Three-index conditions on a few orbitals: triplet CoCl, (8e, 6o)

The bond length is set to 2.07 Å. H is the Coulomb Hamiltonian of 8 electrons in the 6 natural orbitals of a ³B₂ CASSCF/cc-pVDZ solution, with 18 inner orbitals (10 a₁, 4 b₁, 4 b₂) kept full. This finite model is defined by its integrals in double precision, and its lower bounds say nothing about the continuum.

Orbitals (C2v labels; main atomic weights):
1 (a₁): Co 3dδ
2 (b₂): Co 3dπ
3 (a₁): σ on Co; Co 3d 53%, Co 4s 43%
4 (b₁): Co 3dπ
5 (a₂): Co 3dδ
6 (a₁): σ on Co; Co 3d 43%, Co 4s 41%

The determinant Φ with occupations |222110⟩ and unpaired spins up lies at −1840.8369 hartree. E is H's lowest triplet eigenvalue, in millihartree (mEh) from there, and −E will be called the correlation energy. On which orbitals must T1 and T2′ be imposed to mend the DQG lower bound?

Energy bounds are rounded outwards (lower ones down, upper ones up). The gaps and percentages that follow come from the printed numbers.

⟨H⟩ is linear in the one- and two-electron density matrices (the moments), so its minimum under conditions that every state obeys is a lower bound, here certified in interval arithmetic. The minimizing moments are called the optimum. With annihilators a, occupations n = a†a and their total N, ⟨B†B⟩ ≥ 0 for any linear combination B of monomials aa (D), a†a† (Q) or a†a (G). For aaa (T1) or a†aa (T2), the three-electron terms cancel in ⟨B†B + BB†⟩ ≥ 0. T2′ is ⟨B†B + CC†⟩ ≥ 0, where C is of type a†aa and B adds single annihilators to it. With S_z = S = 1, the sum rules are ⟨X(N↑ − 5)⟩ = ⟨X(N↓ − 3)⟩ = ⟨XS₊⟩ = 0 for X = 1 or a†a.

Full CI (28 ³B₂ functions) gives a state Ψ with the leading weights |222110⟩ 0.434, |221111⟩ 0.229, |220112⟩ 0.184, |112220⟩ 0.078, |111221⟩ 0.041, |110222⟩ 0.033 and occupations 1.848, 1.847, 1.295, 1.153, 1.153, 0.704. With such a weight, Φ may lie well above the Hartree–Fock determinant, which would make relative gaps look smaller. Another triplet lies only about 1.9 mEh higher, so an optimum may resemble a mixture of states more than Ψ. Ψ proves E ≤ −122.0378 and is numerically exact, so a lower bound's gap to that is its own slack. DQG gives E ≥ −139.51 in 0.3 s, a gap of 17.4722 mEh, or 14% of the correlation energy.

Restricted to k orbitals, T1 and T2′ are matrices with one row for each operator, or C(2k,3) + 2k C(2k,2) + 2k rows. The DQG optimum, with (uncertified) occupations 1.540, 1.567, 1.334, 1.352, 1.366, 0.842, violates them by over 10⁻⁵ on 1 of the 15 pairs, 5 of the 20 triples and 10 of the 15 quadruples of orbitals. An eigenvalue is the least value of a condition's mean square over B with coefficients of norm 1. Each line below adds the conditions on one of the most violated sets to DQG, or on all sets of a size at once, as separate matrices.
orbitals | rows | lowest eigenvalue | E ≥ | DQG gap closed
{3,6} | 32 | −0.00062 | −139.51 | 0%
{2,3,6} | 116 | −0.035 | −139.22 | 1.7%
{1,4,5} | 116 | −0.027 | −139.42 | 0.5%
{1,3,6} | 116 | −0.013 | −139.42 | 0.5%
{1,2,4,5} | 288 | −0.075 | −137.85 | 9.5%
{1,2,3,6} | 288 | −0.043 | −138.85 | 3.8%
{2,3,5,6} | 288 | −0.035 | −139.21 | 1.7%
{2,3,4,6} | 288 | −0.035 | −139.21 | 1.7%
all pairs | 480 | – | −139.51 | 0%
all triples | 2320 | – | −139.12 | 2.2%
all quadruples | 4320 | – | −135.77 | 21%

Now grow the best of those quadruples, 1 [Co 3dδ], 2, 4 [Co 3dπ] and 5 [Co 3dδ], by adding each time the orbital that exposes the lowest eigenvalue. The DQG optimum violates T1 on the set. For B = a₅↓a₄↓a₁↓ (braces are anticommutators), {B†, B} = n₁↓n₄↓n₅↓ + (1−n₁↓)(1−n₄↓)(1−n₅↓) = 1 − n₁↓ − n₄↓ − n₅↓ + n₁↓n₄↓ + n₁↓n₅↓ + n₄↓n₅↓ has the mean 0.012 in Ψ, but −0.027 in that optimum.
The DQG optimum violates T2′ on the set. Take B₁ = n₂↑a₄↓, B₂ = n₁↓a₄↓, B₃ = n₅↓a₄↓ and B₄ = a†₂↓a₅↓a₁↓, with {B₁†, B₄} = 0.
rounded mean of | Ψ | DQG
{B₁†, B₁} = n₂↑n₄↓ + n₂↑(1−n₄↓) = n₂↑ | 0.990 | 0.974
{B₂†, B₂} = n₁↓n₄↓ + n₁↓(1−n₄↓) | 0.859 | 0.578
{B₃†, B₃} = n₄↓n₅↓ + (1−n₄↓)n₅↓ | 0.212 | 0.420
{B₄†, B₄} = n₁↓(1−n₂↓)n₅↓ + (1−n₁↓)n₂↓(1−n₅↓) | 0.012 | 0.086
{B₁†, B₂} = n₁↓n₂↑n₄↓ + n₁↓n₂↑(1−n₄↓) = n₁↓n₂↑ | 0.859 | 0.572
{B₁†, B₃} = n₂↑n₄↓n₅↓ + n₂↑(1−n₄↓)n₅↓ = n₂↑n₅↓ | 0.203 | 0.404
{B₂†, B₃} = n₁↓n₄↓n₅↓ + n₁↓(1−n₄↓)n₅↓ = n₁↓n₅↓ | 0.071 | 0.063
{B₂†, B₄} = −a†₂↓a₅↓a₁↓a†₁↓a†₄↓a₁↓ = a†₂↓a†₄↓a₅↓a₁↓ | 0.000 | −0.089
{B₃†, B₄} = a†₂↓a₅↓a₁↓a†₄↓a†₅↓a₅↓ = a†₂↓a†₄↓a₅↓a₁↓ | 0.000 | −0.089
For B = B₁ − B₂ − B₃ − B₄, the last column gives ⟨B†B + BB†⟩ = 0.974 + 0.578 + 0.420 + 0.086 − 2×0.572 − 2×0.404 + 2×0.063 − 2×0.089 − 2×0.089 = −0.124, against 0.091 in Ψ. With 288 rows on {1,2,4,5} (0.3 s), E ≥ −137.85: 9.5% of the DQG gap is closed.

Adding orbital 3 or 6 would expose an eigenvalue of −0.10 or −0.067, so 3 [σ on Co] is next. The previous optimum violates T1 on the enlarged set. Take B₁ = a₃↓a₂↓a₁↓ and B₂ = a₅↓a₄↓a₁↓.
rounded mean of | Ψ | optimum
{B₁†, B₁} = n₁↓n₂↓n₃↓ + (1−n₁↓)(1−n₂↓)(1−n₃↓) = 1 − n₁↓ − n₂↓ − n₃↓ + n₁↓n₂↓ + n₁↓n₃↓ + n₂↓n₃↓ | 0.535 | 0.280
{B₂†, B₂} = n₁↓n₄↓n₅↓ + (1−n₁↓)(1−n₄↓)(1−n₅↓) | 0.012 | 0.000
{B₁†, B₂} = [n₁↓ + (1−n₁↓)]a†₂↓a†₃↓a₅↓a₄↓ = a†₂↓a†₃↓a₅↓a₄↓ | −0.028 | −0.104
In the last column B₂ has a mean square of about zero, which by Cauchy–Schwarz leaves no room for such a cross term. For B = B₁ + 2B₂, ⟨B†B + BB†⟩ = 0.280 + 4×0.000 − 4×0.104 = −0.136, against 0.471 in Ψ.
The previous optimum violates T2′ on the enlarged set. Take B₁ = a†₃↑a₄↓a₁↓, B₂ = a†₃↑a₅↓a₂↓ and B₃ = a†₃↑a₄↓a₃↓.
rounded mean of | Ψ | optimum
{B₁†, B₁} = n₁↓(1−n₃↑)n₄↓ + (1−n₁↓)n₃↑(1−n₄↓) = n₃↑ − n₁↓n₃↑ + n₁↓n₄↓ − n₃↑n₄↓ | 0.000 | 0.159
{B₂†, B₂} = n₂↓(1−n₃↑)n₅↓ + (1−n₂↓)n₃↑(1−n₅↓) | 0.000 | 0.142
{B₃†, B₃} = (1−n₃↑)n₃↓n₄↓ + n₃↑(1−n₃↓)(1−n₄↓) | 0.127 | 0.094
{B₁†, B₂} = [(1−n₃↑) + n₃↑]a†₁↓a†₄↓a₅↓a₂↓ = a†₁↓a†₄↓a₅↓a₂↓ | 0.000 | −0.106
{B₁†, B₃} = [(1−n₃↑)n₄↓ − n₃↑(1−n₄↓)]a†₁↓a₃↓ = −(n₃↑ − n₄↓)a†₁↓a₃↓ | −0.003 | 0.080
{B₂†, B₃} = [(1−n₃↑) + n₃↑]a†₂↓a†₅↓a₄↓a₃↓ = a†₂↓a†₅↓a₄↓a₃↓ | −0.001 | 0.025
For B = B₁ + B₂ − B₃, the last column gives ⟨B†B + BB†⟩ = 0.159 + 0.142 + 0.094 − 2×0.106 − 2×0.080 − 2×0.025 = −0.027, against 0.135 in Ψ. With 580 rows on {1,2,3,4,5} (0.5 s), E ≥ −134.90: 26% of the DQG gap is closed.

Orbital 6 [σ on Co] comes last. The previous optimum violates T1 on the enlarged set. Take B₁ = a₆↓a₄↓a₁↓, B₂ = a₆↓a₅↓a₂↓ and B₃ = a₅↓a₂↓a₁↓.
rounded mean of | Ψ | optimum
{B₁†, B₁} = n₁↓n₄↓n₆↓ + (1−n₁↓)(1−n₄↓)(1−n₆↓) = 1 − n₁↓ − n₄↓ − n₆↓ + n₁↓n₄↓ + n₁↓n₆↓ + n₄↓n₆↓ | 0.000 | 0.138
{B₂†, B₂} = n₂↓n₅↓n₆↓ + (1−n₂↓)(1−n₅↓)(1−n₆↓) | 0.000 | 0.131
{B₃†, B₃} = n₁↓n₂↓n₅↓ + (1−n₁↓)(1−n₂↓)(1−n₅↓) | 0.059 | 0.037
{B₁†, B₂} = [n₆↓ + (1−n₆↓)]a†₁↓a†₄↓a₅↓a₂↓ = a†₁↓a†₄↓a₅↓a₂↓ | 0.000 | −0.097
{B₁†, B₃} = [n₁↓ + (1−n₁↓)]a†₄↓a†₆↓a₅↓a₂↓ = a†₄↓a†₆↓a₅↓a₂↓ | 0.000 | 0.055
{B₂†, B₃} = [n₂↓n₅↓ − (1−n₂↓)(1−n₅↓)]a†₆↓a₁↓ = −(1 − n₂↓ − n₅↓)a†₆↓a₁↓ | 0.000 | 0.090
For B = B₁ + B₂ − B₃, the last column gives ⟨B†B + BB†⟩ = 0.138 + 0.131 + 0.037 − 2×0.097 − 2×0.055 − 2×0.090 = −0.178, against 0.059 in Ψ.
The previous optimum violates T2′ on the enlarged set. Take B₁ = a†₃↑a₅↓a₁↓ and B₂ = a†₆↑a₅↓a₁↓.
rounded mean of | Ψ | optimum
{B₁†, B₁} = n₁↓(1−n₃↑)n₅↓ + (1−n₁↓)n₃↑(1−n₅↓) = n₃↑ − n₁↓n₃↑ + n₁↓n₅↓ − n₃↑n₅↓ | 0.000 | 0.056
{B₂†, B₂} = n₁↓n₅↓(1−n₆↑) + (1−n₁↓)(1−n₅↓)n₆↑ | 0.001 | 0.010
{B₁†, B₂} = −[n₁↓n₅↓ − (1−n₁↓)(1−n₅↓)]a†₆↑a₃↑ = (1 − n₁↓ − n₅↓)a†₆↑a₃↑ | 0.001 | −0.045
For B = B₁ + B₂, the last column gives ⟨B†B + BB†⟩ = 0.056 + 0.010 − 2×0.045 = −0.024, against 0.003 in Ψ. With 1,024 rows on {1,2,3,4,5,6} (2.6 s), E ≥ −122.0422: 99.97% of the DQG gap is closed, and 0.0044 mEh (0.0036% of the correlation energy) is left.

Leaving one orbital out loses part of the full gain, from DQG to T1 and T2′ on all orbitals:
orbital | occupation in Ψ | E ≥ | share of the full gain lost
1 [Co 3dδ] | 1.848 | −137.02 | 86%
2 [Co 3dπ] | 1.847 | −136.93 | 85%
3 [σ on Co] | 1.295 | −136.48 | 83%
4 [Co 3dπ] | 1.153 | −137.04 | 86%
5 [Co 3dδ] | 1.153 | −138.05 | 92%
6 [σ on Co] | 0.704 | −134.90 | 74%